A lower bound worked in full for acrylic acid (C₃H₄O₂) with C3–O2 at 2.4 Å, (4e, 4o)

The model geometry is planar Cs, with these bond lengths in Å: C1–C2 1.33; C2–C3 1.48; C3–O1 1.34; C3–O2 1.20; C1–H1 1.08; C1–H2 1.08; C2–H3 1.08; O1–H4 0.97. Angles: C3–C2–C1 121°, O1–C3–C2 112°, O2–C3–C2 126°, H3–C2–C1 123°, H1–C1–C2 120°, H2–C1–C2 122°, H4–O1–C3 110°. Dihedrals: O1–C3–C2–C1 180°, C3–C2–C1–H1 0°, H4–O1–C3–C2 180°. From there C3–O2 is set to 2.4 Å, the pieces moving rigidly. H is the Coulomb Hamiltonian of 4 electrons in the 4 natural orbitals of a ¹A′ CASSCF/6-31G solution, with 17 inner orbitals (15 a′, 2 a″) kept full.

Orbitals (Cs labels; main atomic weights):
1 (a′): σ(C3–O2); O2 2p 54%, C3 2p 30%
2 (a″): π(C3–O2); O2 2p 59%, C3 2p 34%
3 (a″): π*(C3–O2); C3 2p 46%, O2 2p 41%
4 (a′): σ*(C3–O2); O2 2p 46%, C3 2p 32%

With E_pq = Σ_σ a†_pσ a_qσ, and leaving out the constant energy of the nuclei and inner orbitals, H = Σ h_pq E_pq + ½ Σ (pq|rs)(E_pq E_rs − δ_qr E_ps). The integrals below, rounded to whole millihartrees (mEh), define this finite model, whose lower bounds say nothing about the continuum. Those not related to them by permutation symmetry are zero.
h₁₁ = −1728, h₂₂ = −1580, h₃₃ = −1450, h₄₄ = −1617, h₁₄ = −217, h₂₃ = 344
(11|11) = 486, (22|22) = 453, (33|33) = 419, (44|44) = 516, (11|22) = 425, (11|33) = 405, (11|44) = 496, (22|33) = 426, (22|44) = 440, (33|44) = 423
(12|12) = 23, (13|13) = 20, (14|14) = 229, (23|23) = 224, (24|24) = 23, (34|34) = 25
(11|14) = 56, (11|23) = −79, (12|13) = 1, (12|24) = 2, (12|34) = −23, (13|24) = −21, (13|34) = −4, (14|22) = 84, (14|23) = −190, (14|33) = 31, (14|44) = 58, (22|23) = −116, (23|33) = −52, (23|44) = −78, (24|34) = 1

Enclose its lowest singlet energy E by a trial state and a certificate short enough to check.

Energy bounds are rounded outwards (lower ones down, upper ones up), and floors on eigenvalues and the certificate's constant are rounded down. Gaps come from the printed energies.

The determinant Φ with occupations |2200⟩ has E₀ = 2h₁₁ + 2h₂₂ + (11|11) + (22|22) + 4(11|22) − 2(12|12) = −4023. These orthogonal functions have its spin:
E₃₂²Φ/2, with coupling to Φ (23|23) = 224, lies −2h₂₂ + 2h₃₃ − (22|22) + (33|33) − 4(11|22) + 4(11|33) + 2(12|12) − 2(13|13) = 152 above it
E₄₁²Φ/2, with coupling to Φ (14|14) = 229, lies −2h₁₁ + 2h₄₄ − (11|11) + (44|44) − 4(11|22) + 4(22|44) + 2(12|12) − 2(24|24) = 312 above it
E₃₁²E₄₂²Φ/4, with coupling to Φ 0
E₃₁E₄₂Φ, with squared norm 4 and coupling to Φ 4(13|24) − 2(14|23) = 296
On Φ and these, H − E₀ has the lower triangle [0; 224, 152; 229, 0, 312; 0, 229, 224, 466; 296, 426, 426, 296, 222]. The coefficients 1, −0.87, −0.64, 0.39, 0.17 give E ≤ −4023 − 708.7806/2.4342 ≤ −4314.17. Full CI, which is numerically exact, gives E ≤ −4341.050, so the correlation energy E₀ − E is 318.050 mEh.

On 4 electrons, H is a sum over pairs of K = (h + h′)/3 + v, where h and h′ act on the pair's two electrons and v is their repulsion. A singlet has on average 3 singlet and 3 triplet pairs. Each costs at least K's lowest eigenvalue for its spin (the D condition). The normalized pair 11 has 2×(−1728)/3 + 486 = −666.0, and 12 has (−1728 − 1580)/3 + 425 ± 23. Here are K's blocks, as rounded lower triangles, each with a floor on its eigenvalues that was proved by exact elimination.
Singlet 11, 14, 22, 23, 33, 44: [−666.0; −23.1, −390.0; 23.0, 2.8, −600.3; 1.4, −44.0, −1.9, −360.0; 20.0, −5.7, 224.0, 88.6, −547.7; 229.0, −20.3, 23.0, 1.4, 25.0, −562.0] ≥ −849.1
Singlet 12, 13, 24, 34: [−654.7; 36.7, −634.3; 13.7, −213.0, −602.7; −211.0, −45.3, 37.7, −574.3] ≥ −855.4
Triplet 12, 13, 24, 34: [−700.7; 34.7, −674.3; −9.7, 167.0, −648.7; 169.0, 37.3, 35.7, −624.3] ≥ −856.8
Triplet 14, 23: [−848.0; −2.0, −808.0] ≥ −848.1
So E ≥ −3×855.4 − 3×856.8 = −5136.6, a gap of 250% of the correlation energy.

Holes give the Q condition. The full shell has the Fock elements F₁₁ = −1728 + 486 + 2×425 − 23 + 2×405 − 20 + 2×496 − 229 = 1138, F₂₂ = −1580 + 453 + 2×425 − 23 + 2×426 − 224 + 2×440 − 23 = 1185, F₃₃ = −1450 + 419 + 2×405 − 20 + 2×426 − 224 + 2×423 − 25 = 1208, F₄₄ = −1617 + 516 + 2×496 − 229 + 2×440 − 23 + 2×423 − 25 = 1340, F₁₄ = 129 and F₂₃ = −140, and the energy tr(h + F) = −1504. Its 4 holes have −F for h and the same repulsion, and form 3 singlet and 3 triplet pairs.
Singlet 11, 14, 22, 23, 33, 44: [−272.7; 18.4, −101.0; 23.0, 2.8, −337.0; 1.4, −44.0, −98.1, −147.7; 20.0, −5.7, 224.0, −7.5, −386.3; 229.0, 21.2, 23.0, 1.4, 25.0, −377.3] ≥ −595.5
Singlet 12, 13, 24, 34: [−326.3; −31.3, −357.0; 43.0, −213.0, −378.7; −211.0, −16.0, −30.3, −401.3] ≥ −600.4
Triplet 12, 13, 24, 34: [−372.3; −33.3, −397.0; −39.0, 167.0, −424.7; 169.0, 8.0, −32.3, −451.3] ≥ −602.4
Triplet 14, 23: [−559.0; −2.0, −595.7] ≥ −595.9
So E ≥ −1504 − 3×600.4 − 3×602.4 = −5112.4, a gap of 243%.

Subtracting squares first does better. Let γ_pq = ⟨E_pq⟩ and Γ_pq,rs = Σ_στ ⟨a†_pσ a†_qτ a_sτ a_rσ⟩ = Γ_qp,sr = Γ_rs,pq in a real state, so that ⟨H⟩ = Σ h_pq γ_pq + ½ Σ (pr|qs) Γ_pq,rs. ‖B‖² is ⟨B†B⟩ summed over any spin components, P†_pq = a†_p↑a†_q↓ + a†_q↑a†_p↓ (one term if p = q), T†_pq creates a normalized triplet pair, and σ_pq = a†_p σ a_q with Pauli's matrices.
s₁ = ‖E₁₄ − 0.78E₂₃ − 0.71E₃₂ + 0.58E₄₁‖² = 0.3364γ₁₁ + 0.5041γ₂₂ + 0.6084γ₃₃ + γ₄₄ + 1.3364Γ₁₄,₄₁ + 1.1125Γ₂₃,₃₂ + 1.16Γ₁₁,₄₄ − 2.3248Γ₁₂,₄₃ − 2.3836Γ₁₃,₄₂ + 1.1076Γ₂₂,₃₃
s₂ = ‖E₁₄ + 0.72E₂₂ + 0.59E₄₁ − 0.22E₁₁‖² = 0.3965γ₁₁ + 0.5184γ₂₂ + γ₄₄ − 0.44γ₁₄ + 0.0484Γ₁₁,₁₁ − 0.3168Γ₁₂,₁₂ + 1.3481Γ₁₄,₄₁ + 0.5184Γ₂₂,₂₂ − 0.6996Γ₁₁,₁₄ + 1.18Γ₁₁,₄₄ + 2.2896Γ₁₂,₄₂
s₃ = ‖P†₂₂ − 0.8P†₂₃ + 0.59P†₃₃ + 0.27P†₁₄‖² = 2.7739 − 0.0729γ₁₁ − 1.64γ₂₂ − 0.9881γ₃₃ − 0.0729γ₄₄ + 2.544γ₂₃ + 0.0729Γ₁₄,₁₄ + 0.0729Γ₁₄,₄₁ + 0.5Γ₂₂,₂₂ + 0.64Γ₂₃,₂₃ + 0.64Γ₂₃,₃₂ + 0.17405Γ₃₃,₃₃ + 0.54Γ₁₄,₂₂ − 0.432Γ₁₄,₂₃ − 0.432Γ₁₄,₃₂ + 0.3186Γ₁₄,₃₃ − 1.6Γ₂₂,₂₃ + 0.59Γ₂₂,₃₃ − 0.944Γ₂₃,₃₃
s₄ = ‖E₁₄ + 0.65E₄₁ − 0.58E₃₃ − 0.55E₃₂‖² = 0.4225γ₁₁ + 0.3025γ₂₂ + 0.3364γ₃₃ + γ₄₄ + 0.638γ₂₃ + 1.4225Γ₁₄,₄₁ + 0.3025Γ₂₃,₃₂ + 0.3364Γ₃₃,₃₃ + 1.3Γ₁₁,₄₄ − 1.1Γ₁₂,₄₃ − 0.715Γ₁₃,₄₂ − 1.914Γ₁₃,₄₃ + 0.638Γ₂₃,₃₃
s₅ = ‖T†₁₄‖² = 3 − 1.5γ₁₁ − 1.5γ₄₄ + 0.5Γ₁₄,₁₄ − 0.5Γ₁₄,₄₁
s₆ = ‖P†₁₂ + 0.59P†₂₄ − 0.53P†₃₄ − 0.48P†₁₃‖² = 3.7188 − 1.2304γ₁₁ − 1.3481γ₂₂ − 0.5113γ₃₃ − 0.629γ₄₄ − 1.6888γ₁₄ + 1.5854γ₂₃ + Γ₁₂,₁₂ + Γ₁₂,₂₁ + 0.2304Γ₁₃,₁₃ + 0.2304Γ₁₃,₃₁ + 0.3481Γ₂₄,₂₄ + 0.3481Γ₂₄,₄₂ + 0.2809Γ₃₄,₃₄ + 0.2809Γ₃₄,₄₃ − 0.96Γ₁₂,₁₃ + 1.18Γ₁₂,₂₄ − 0.96Γ₁₂,₃₁ − 1.06Γ₁₂,₃₄ + 1.18Γ₁₂,₄₂ − 1.06Γ₁₂,₄₃ − 0.5664Γ₁₃,₂₄ + 0.5088Γ₁₃,₃₄ − 0.5664Γ₁₃,₄₂ + 0.5088Γ₁₃,₄₃ − 0.6254Γ₂₄,₃₄ − 0.6254Γ₂₄,₄₃
s₇ = ‖σ₁₂ + 0.72σ₂₄ − 0.23σ₂₁‖² = 0.1587γ₁₁ + 3γ₂₂ + 1.5552γ₄₄ − 0.9936γ₁₄ − 2.1058Γ₁₂,₁₂ − 1.0529Γ₁₂,₂₁ − 1.0368Γ₂₄,₂₄ − 0.5184Γ₂₄,₄₂ + 1.38Γ₁₁,₂₂ + 0.3312Γ₁₂,₂₄ + 0.6624Γ₁₂,₄₂ − 4.32Γ₁₄,₂₂
s₈ = ‖P†₁₃ + 0.83P†₁₂ − 0.6P†₂₄‖² = 4.0978 − 1.6889γ₁₁ − 1.0489γ₂₂ − γ₃₃ − 0.36γ₄₄ + 0.996γ₁₄ − 1.66γ₂₃ + 0.6889Γ₁₂,₁₂ + 0.6889Γ₁₂,₂₁ + Γ₁₃,₁₃ + Γ₁₃,₃₁ + 0.36Γ₂₄,₂₄ + 0.36Γ₂₄,₄₂ + 1.66Γ₁₂,₁₃ − 0.996Γ₁₂,₂₄ + 1.66Γ₁₂,₃₁ − 0.996Γ₁₂,₄₂ − 1.2Γ₁₃,₂₄ − 1.2Γ₁₃,₄₂

In ⟨H⟩ − 130.6s₁ − 13s₂ − 63s₃ − 30s₄ − 24.5s₅ − 19s₆ − 3.4s₇ − 2.2s₈, these coefficients change:
constant: −2.7739×63 − 3×24.5 − 3.7188×19 − 4.0978×2.2 ≥ −327.93
γ₁₁: −1728 − 0.3364×130.6 − 0.3965×13 + 0.0729×63 − 0.4225×30 + 1.5×24.5 + 1.2304×19 − 0.1587×3.4 + 1.6889×2.2 ≈ −1721.87
γ₂₂: −1580 − 0.5041×130.6 − 0.5184×13 + 1.64×63 − 0.3025×30 + 1.3481×19 − 3×3.4 + 1.0489×2.2 ≈ −1540.61
γ₃₃: −1450 − 0.6084×130.6 + 0.9881×63 − 0.3364×30 + 0.5113×19 + 2.2 ≈ −1465.38
γ₄₄: −1617 − 130.6 − 13 + 0.0729×63 − 30 + 1.5×24.5 + 0.629×19 − 1.5552×3.4 + 0.36×2.2 ≈ −1741.8
γ₁₄: −434 + 0.44×13 + 1.6888×19 + 0.9936×3.4 − 0.996×2.2 ≈ −395.01
γ₂₃: 688 − 2.544×63 − 0.638×30 − 1.5854×19 + 1.66×2.2 ≈ 482.12
Γ₁₁,₁₁: 243 − 0.0484×13 ≈ 242.37
Γ₁₂,₁₂: 425 + 0.3168×13 − 19 + 2.1058×3.4 − 0.6889×2.2 ≈ 415.76
Γ₁₂,₂₁: 23 − 19 + 1.0529×3.4 − 0.6889×2.2 ≈ 6.06
Γ₁₃,₁₃: 405 − 0.2304×19 − 2.2 ≈ 398.42
Γ₁₃,₃₁: 20 − 0.2304×19 − 2.2 ≈ 13.42
Γ₁₄,₁₄: 496 − 0.0729×63 − 0.5×24.5 ≈ 479.16
Γ₁₄,₄₁: 229 − 1.3364×130.6 − 1.3481×13 − 0.0729×63 − 1.4225×30 + 0.5×24.5 ≈ 1.92
Γ₂₂,₂₂: 226.5 − 0.5184×13 − 0.5×63 ≈ 188.26
Γ₂₃,₂₃: 426 − 0.64×63 = 385.68
Γ₂₃,₃₂: 224 − 1.1125×130.6 − 0.64×63 − 0.3025×30 ≈ 29.31
Γ₂₄,₂₄: 440 − 0.3481×19 + 1.0368×3.4 − 0.36×2.2 ≈ 436.12
Γ₂₄,₄₂: 23 − 0.3481×19 + 0.5184×3.4 − 0.36×2.2 ≈ 17.36
Γ₃₃,₃₃: 209.5 − 0.17405×63 − 0.3364×30 ≈ 188.44
Γ₃₄,₃₄: 423 − 0.2809×19 ≈ 417.66
Γ₃₄,₄₃: 25 − 0.2809×19 ≈ 19.66
Γ₁₁,₁₄: 112 + 0.6996×13 ≈ 121.09
Γ₁₁,₂₂: 23 − 1.38×3.4 ≈ 18.31
Γ₁₁,₄₄: 229 − 1.16×130.6 − 1.18×13 − 1.3×30 ≈ 23.16
Γ₁₂,₁₃: −158 + 0.96×19 − 1.66×2.2 ≈ −143.41
Γ₁₂,₂₄: 4 − 1.18×19 − 0.3312×3.4 + 0.996×2.2 ≈ −17.35
Γ₁₂,₃₁: 2 + 0.96×19 − 1.66×2.2 ≈ 16.59
Γ₁₂,₃₄: −42 + 1.06×19 = −21.86
Γ₁₂,₄₂: 168 − 2.2896×13 − 1.18×19 − 0.6624×3.4 + 0.996×2.2 ≈ 115.75
Γ₁₂,₄₃: −380 + 2.3248×130.6 + 1.1×30 + 1.06×19 ≈ −23.24
Γ₁₃,₂₄: −46 + 0.5664×19 + 1.2×2.2 ≈ −32.6
Γ₁₃,₃₄: −8 − 0.5088×19 ≈ −17.67
Γ₁₃,₄₂: −380 + 2.3836×130.6 + 0.715×30 + 0.5664×19 + 1.2×2.2 ≈ −33.85
Γ₁₃,₄₃: 62 + 1.914×30 − 0.5088×19 ≈ 109.75
Γ₁₄,₂₂: 4 − 0.54×63 + 4.32×3.4 ≈ −15.33
Γ₁₄,₂₃: −46 + 0.432×63 ≈ −18.78
Γ₁₄,₃₂: −42 + 0.432×63 ≈ −14.78
Γ₁₄,₃₃: −8 − 0.3186×63 ≈ −28.07
Γ₂₂,₂₃: −232 + 1.6×63 = −131.2
Γ₂₂,₃₃: 224 − 1.1076×130.6 − 0.59×63 ≈ 42.18
Γ₂₃,₃₃: −104 + 0.944×63 − 0.638×30 ≈ −63.67
Γ₂₄,₃₄: −156 + 0.6254×19 ≈ −144.12
Γ₂₄,₄₃: 2 + 0.6254×19 ≈ 13.88
Sharing each, unrounded, among its equal moments gives new integrals, and a new K.
Singlet 11, 14, 22, 23, 33, 44: [−663.17; −7.48, −673.48; 18.31, −10.84, −650.55; 1.41, −16.78, 20.86, −587.00; 20.00, −19.85, 42.18, 68.62, −600.04; 23.16, −11.08, 23.00, 1.41, 25.00, −645.20] ≥ −679.93
Singlet 12, 13, 24, 34: [−665.66; 16.94, −650.57; −16.63, −33.22, −640.66; −22.55, −19.79, 15.24, −631.74] ≥ −679.89
Triplet 12, 13, 24, 34: [−677.79; 0.35, −677.42; −0.72, 0.63, −675.37; 0.69, 2.12, 1.35, −671.06] ≥ −678.32
Triplet 14, 23: [−677.32; −2.00, −645.63] ≥ −677.45
So E ≥ −327.93 − 3×679.93 − 3×678.32 = −4402.68, a gap of 19%, and with the short trial state −4402.68 ≤ E ≤ −4314.17.

What each square buys, with the weights optimized afresh each time:
square | E ≥ with those up to it | E ≥ with all but it
s₁ | −4569 | −4985
s₂ | −4544 | −4437.7
s₃ | −4511.1 | −4523.7
s₄ | −4471.4 | −4468.0
s₅ | −4432.1 | −4432.7
s₆ | −4413.6 | −4430.0
s₇ | −4403.4 | −4411.6
s₈ | −4401.6 | −4403.4

A semidefinite program over all squares of aa, a†a† and a†a (DQG) certifies −4347.45 (a gap of 2.0%, in 0.03 s). Adding T1 and T2′, the sums of two squares of cubic operators whose three-electron terms cancel, gives −4343.12 (a gap of 0.65%, in 0.08 s).